A spin glass with unequal bonds on the honeycomb lattice, repeating every 18 sites

The infinite honeycomb lattice consists of the integer points (x, y) with x − y not divisible by 3, with metric R² = x² + xy + y². Spins σ = ±1 have H = −Σ J σσ′, with bonds on the pairs at R² = 1. The couplings have periods (3,3) and (−3,6). A cell's sites are a (1,0), b (0,1), c (2,1), d (0,2), e (1,2), f (3,2), g (−1,3), h (1,3), i (2,3), j (−1,4), k (0,4), l (2,4), m (−2,5), n (0,5), o (1,5), p (−1,6), q (1,6), r (0,7). Two letters name a bond, which may cross into the next cell. Unless listed, J = 1.

Sample 1: J = −1 on ab, am, de, hi, kn, lo; J = −2 on il; J = 2 on ap, bl, ce, fi, hk, np, qr; J = 3 on bd, gj.
Sample 2: J = −1 on bl, cp, eh, gj, hi, qr; J = −2 on ap, fi, fm; J = 2 on bd, il, jm, kn; J = −3 on cr, de; J = 3 on hk.
Sample 3: J = −1 on am, fm, gq, no, np, oq; J = 2 on ab, dg, eh, il; J = −3 on hi, kn.
Sample 4: J = −1 on bl, ce, eh, hi, no; J = 2 on ab, fi, fr, gj, hk, il, oq; J = 3 on bd, cp, gq, jk, kn, lo, qr.

Bound each sample's ground-state energy per cell, E₀, over all configurations of the infinite lattice.

Per cell, E = −S + 2W, where S is the sum of the strengths |J|, and W is that sum over the broken (positive) terms. A loop with a negative product of J is frustrated: it must break a bond. If such loops are weighted so that those through each term add to at most its strength, their total weight is at most W. Those tried here repeat no letter, and loops must close in the infinite lattice.

Sample 1 has S = 39. Its shortest candidates have 6 terms (ablifm, bdgqol, cehifr, dehkjg), and the best weights give W ≥ 3.
The certificate puts weight 1 on ablifm, bdgqol, cehifr. So E₀ ≥ −39 + 2·3 = −33.
Setting σ = −1 only on b, d, g, h, j, k, l, m breaks eh, fm, gq, so W = 3 and E₀ = −33. A ground state can break terms with spare strength only at zero density, and here these are ap, bd, ce, cp, de, gj, hk, il, jk, jm, kn, no, np, qr.

Sample 2 has S = 40. Its shortest candidates have 6 terms (abdecp, ablifm, amjknp, bdgqol, cpnoqr, dehkjg, fmjgqr, hilonk), and the best weights give W ≥ 4.
The certificate puts weight 1 on amjknp, abdecp, fmjgqr, hilonk. So E₀ ≥ −40 + 2·4 = −32.
Setting σ = −1 only on a, c, e, i, j, l, m, o, q breaks ab, gq, jk, no, so W = 4 and E₀ = −32. Strength is spare on bd, bl, cr, de, dg, eh, fi, fm, hk, il, oq.

Sample 3 has S = 35. Its shortest candidates have 6 terms (amjknp, cehifr, cpnoqr, hilonk), and the best weights give W ≥ 3.
The certificate puts weight 1 on amjknp, cehifr, hilonk. So E₀ ≥ −35 + 2·3 = −29.
Setting σ = −1 only on f, i, l, m, n, o, and reversing all spins with each step of (3,3), breaks fr, jm, no, so W = 3 and E₀ = −29. Strength is spare on ab, bd, bl, cp, de, dg, eh, fm, gj, gq, hi, il, kn, oq, qr.

Sample 4 has S = 48. Its shortest candidates have 6 terms (abdecp, ablifm, bdgqol, cehifr, cpnoqr, dehkjg), and the best weights give W ≥ 3.
The certificate puts weight 1 on abdecp, bdgqol, cpnoqr. So E₀ ≥ −48 + 2·3 = −42.
Setting σ = −1 only on e, f, i, l, o, q, r, and reversing all spins with each step of (3,3), breaks bl, cr, de, so W = 3 and E₀ = −42. Strength is spare on ab, am, bd, cp, eh, fi, fm, fr, gj, gq, hi, hk, il, jk, jm, kn, lo, qr.

All this took 0.1 s.